Weighted clusters for the transverse-field Ising ferromagnet on the Pt₃O₄ net, h = 2.5

Spins 1/2 with Pauli matrices X, Y, Z sit on the infinite Pt₃O₄ net (four- and three-coordinated sites). Its 3D cell has 14 sites (A1 to A6, B1 to B8), and B2(0,1,0) is B2 shifted by (0,1,0) cells. Each cell's 24 bonds are equivalent, with J = −1: A1–B1, A1–B2, A1–B3, A1–B4, A2–B2(0,1,0), A2–B3, A2–B6, A2–B8(0,1,0), A3–B1(0,−1,0), A3–B4, A3–B5, A3–B7, A4–B5, A4–B6, A4–B7(0,1,0), A4–B8, A5–B2, A5–B4(0,0,1), A5–B5(1,0,1), A5–B8(1,0,0), A6–B1, A6–B3(0,0,−1), A6–B6(1,0,−1), A6–B7(1,1,0).
H = Σ J ZᵢZⱼ − h Σ Xᵢ counts each bond once, with h = 2.5. Bound the ground-state energy per site, e.

Bounds are rounded outwards (lower ones down, upper ones up). Unless stated otherwise, gaps and percentages come from the printed numbers.

Let z be the mean of ⟨ZZ⟩ over the bonds and x(A), x(B) those of ⟨X⟩ over each letter's sites. Then e = −(12/7)z − (15/14)x(A) − (10/7)x(B). A site's X term anticommutes with its half of its bonds, of norm 2 at an A site and 1.5 at a B site. Their squares add, so e ≥ −(3/7)√(2.5² + 2²) − (4/7)√(2.5² + 1.5²) ≥ −3.0381.

Any state bounds e from above. These repeat a unit along the given cell vectors, perhaps with commuting or disjoint gates on top, so that interval arithmetic can evaluate them on the infinite lattice.
optimized unit | repeated by | e ≤
14 unentangled spins | (1,0,0) (0,1,0) (0,0,1) | −2.6314
14 spins with 24 commuting gates exp(−iθSᶻSᶻ), one a bond, in local axes | (1,0,0) (0,1,0) (0,0,1) | −2.6815
one 16-site and one 12-site cluster | (1,0,0) (0,1,0) (0,0,2) | −2.6600
one 16-site and one 12-site cluster joined by five 4-site, one 3-site and one 2-site gate | (1,0,0) (0,1,0) (0,0,2) | −2.6817

For Anderson's cluster bound, spread one cell's total couplings, −24 for z, −15 for x(A) and −20 for x(B), over the matching terms in a cluster, to make an operator W. Averaged over its symmetry copies, ⟨W⟩ = 14e in the ground state, so e ≥ λ/14 for its lowest eigenvalue λ. The weights can be tuned, and other terms added with weights that cancel over equivalent places, since neither changes that average. These are six of 46 clusters tried with tuned weights, each the best trade-off of bound and simplicity in its size range, except III, picked as a weaker contrast:
I, B1 with its three neighbours and one further site: B1, A1, B2, A6, A3(0,1,0)
II, B1 with its three neighbours and three further sites: B1, A1, B2, A6, A3(0,1,0), B3, B4
III, an octagon: A1, B2, A2(0,−1,0), B8, A4, B5, A3, B4
IV, A1 with its four neighbours and four further sites: A1, B1, B2, B3, B4, A2, A5(0,0,−1), A3, A6(0,0,1)
V, A1 with its four neighbours and six further sites: A1, B1, B2, B3, B4, A2, A5(0,0,−1), A3, A6(0,0,1), A5, A2(0,−1,0)
VI, A1 with its four neighbours and eight further sites: A1, B1, B2, B3, B4, A2, A3, A5, A6, A2(0,−1,0), A3(0,1,0), A5(0,0,−1), A6(0,0,1)

The table has certified lower bounds on e, with the number of free weights in brackets. The gap is from a row's best bound to the best trial state's energy, relative to that energy's magnitude, 2.6817.
cluster | sites | bonds | equal weights | tuned weights | added pair terms | added three-site terms | gap | seconds
I | 5 | 4 | −2.8700 | −2.7909 (4) | −2.7892 (11) | −2.7892 (22) | 4.0% | <0.1
II | 7 | 6 | −2.8695 | −2.7539 (6) | −2.7449 (21) | −2.7448 (58) | 2.4% | 0.4
III | 8 | 8 | −2.8071 | none free | none free | none free | 4.7% | <0.1
IV | 9 | 8 | −2.8514 | −2.7394 (4) | −2.7286 (14) | −2.7285 (35) | 1.7% | 1
V | 11 | 10 | −2.8230 | −2.7300 (10) | −2.7157 (62) | not run | 1.3% | 13
VI | 13 | 12 | −2.7938 | −2.7232 (2) | −2.7140 (7) | not run | 1.2% | 6
On VI, tuned weights close 63% of the gap from −2.7938 and added pair terms 8.2%. The 7 sites of II beat the 8 of III by 0.0623.

Number the sites of V from 1 to 11. Each row's terms share its weight evenly.
for | terms | equal weight | mean in a ground state of that W | tuned weight
z | 1–2 | −2.4 | 0.359 | −2.7
z | 1–3 | −2.4 | 0.460 | −4.5
z | 1–4, 1–5 | −4.8 | 0.460 | −8.9
z | 3–10, 3–11 | −4.8 | 0.415 | −2.6
z | 4–6, 5–7 | −4.8 | 0.415 | −2.6
z | 4–9, 5–8 | −4.8 | 0.415 | −2.7
x(A) | 1 | −15/7 | 0.654 | −12
x(A) | 6, 7 | −30/7 | 0.887 | −1
x(A) | 8, 9 | −30/7 | 0.887 | −1
x(A) | 10, 11 | −30/7 | 0.887 | −1
x(B) | 2 | −5 | 0.932 | −1.5
x(B) | 3 | −5 | 0.794 | −6.2
x(B) | 4, 5 | −10 | 0.794 | −12.3
Equal weights let x(A) be 0.654 on site 1 but 0.887 on the equivalent site 8. Tuning gives these two terms the weights −12 and −0.50, and both means become 0.831 in a mixture of the tuned W's lowest states. With these rounded weights, interval Cholesky factorization proves W ≥ −38.2196, so e ≥ −2.7300.

That optimum still tells apart operators that the lattice makes equivalent. Added terms equalize the sets (a), (b) and (c) in turn, each the best of up to four tried, using ten of the 52 further free weights.
set | added terms | mean just before its turn | weight
(a) | Z₁Z₆, Z₁Z₇ | 0.266 | 1.1
(a) | Z₁Z₈, Z₁Z₉ | 0.266 | 1.1
(a) | Z₁Z₁₀, Z₁Z₁₁ | 0.267 | −4.3
(a) | Z₆Z₉, Z₇Z₈ | 0.419 | 1.2
(a) | Z₁₀Z₁₁ | 0.417 | 0.9
(b) | Y₁Y₆, Y₁Y₇ | −0.026 | 0.8
(b) | Y₁Y₈, Y₁Y₉ | −0.026 | 0.8
(b) | Y₁Y₁₀, Y₁Y₁₁ | −0.026 | −2.4
(b) | Y₆Y₉, Y₇Y₈ | 0.017 | 0.4
(b) | Y₁₀Y₁₁ | 0.017 | 0.4
(c) | Z₂Z₁₀, Z₂Z₁₁ | 0.306 | 1
(c) | Z₅Z₆, Z₄Z₇ | 0.263 | −0.5
(c) | Z₄Z₈, Z₅Z₉ | 0.263 | −0.5
The 13 earlier weights are now −2.7, −3.1, −9.6, −1.1, −3.8, −3.7, −13.4, −0.4, −0.4, −0.8, −0.5, −3.4, −16.1. With this rounding, W ≥ −38.0935, so e ≥ −2.7210, a gain of 0.009. With unrounded weights, the three steps bring 64.8%, 17.6% and 17.6% of the gain. The table's −2.7157 comes from a separate certificate, with all 62 free weights tuned to seven decimals.

The best lower bound is the table's entry for VI with added pair terms, whose certificate isn't printed. So −2.7140 ≤ e ≤ −2.6817, which is 0.0503 to 0.0826 below the unentangled state's −2.6314. Quantum Monte Carlo on 896 sites at temperature 1/10 gives an uncertified −2.6885 ± 0.0007, 79% of the way from the lower bound to the upper.
uncertified mean | optimum of cluster VI | best trial state | difference × coefficient in e
z | 0.3458 | 0.3805 | −0.0595
x(A) | 0.8339 | 0.7867 | 0.0506
x(B) | 0.8593 | 0.8306 | 0.0410
The last column adds up to 0.0321, which differs from cluster VI's gap of 0.0323 owing to rounding.

Retuning cluster V, without added terms, at other values of h gives these bounds, beside its uncertified means:
h | e ≥ | z | x(A) | x(B)
1 | −1.8644 | 0.91 | 0.26 | 0.33
1.5 | −2.0569 | 0.79 | 0.43 | 0.50
2 | −2.3430 | 0.57 | 0.65 | 0.70
3 | −3.1746 | 0.24 | 0.91 | 0.93
3.5 | −3.6424 | 0.19 | 0.94 | 0.95
4.5 | −4.6053 | 0.13 | 0.97 | 0.98
Used as a trial state at another h, the original ground state has energy e + (−(3/7)x(A) − (4/7)x(B))(h − 2.5), which can't be below that row's bound. Since e ≤ −2.6817, h = 3.5 gives (3/7)x(A) + (4/7)x(B) ≤ (−3.6424 + 2.6817)/(−1) ≤ 0.961 and h = 2 gives (3/7)x(A) + (4/7)x(B) ≥ (−2.3430 + 2.6817)/0.5 ≥ 0.677.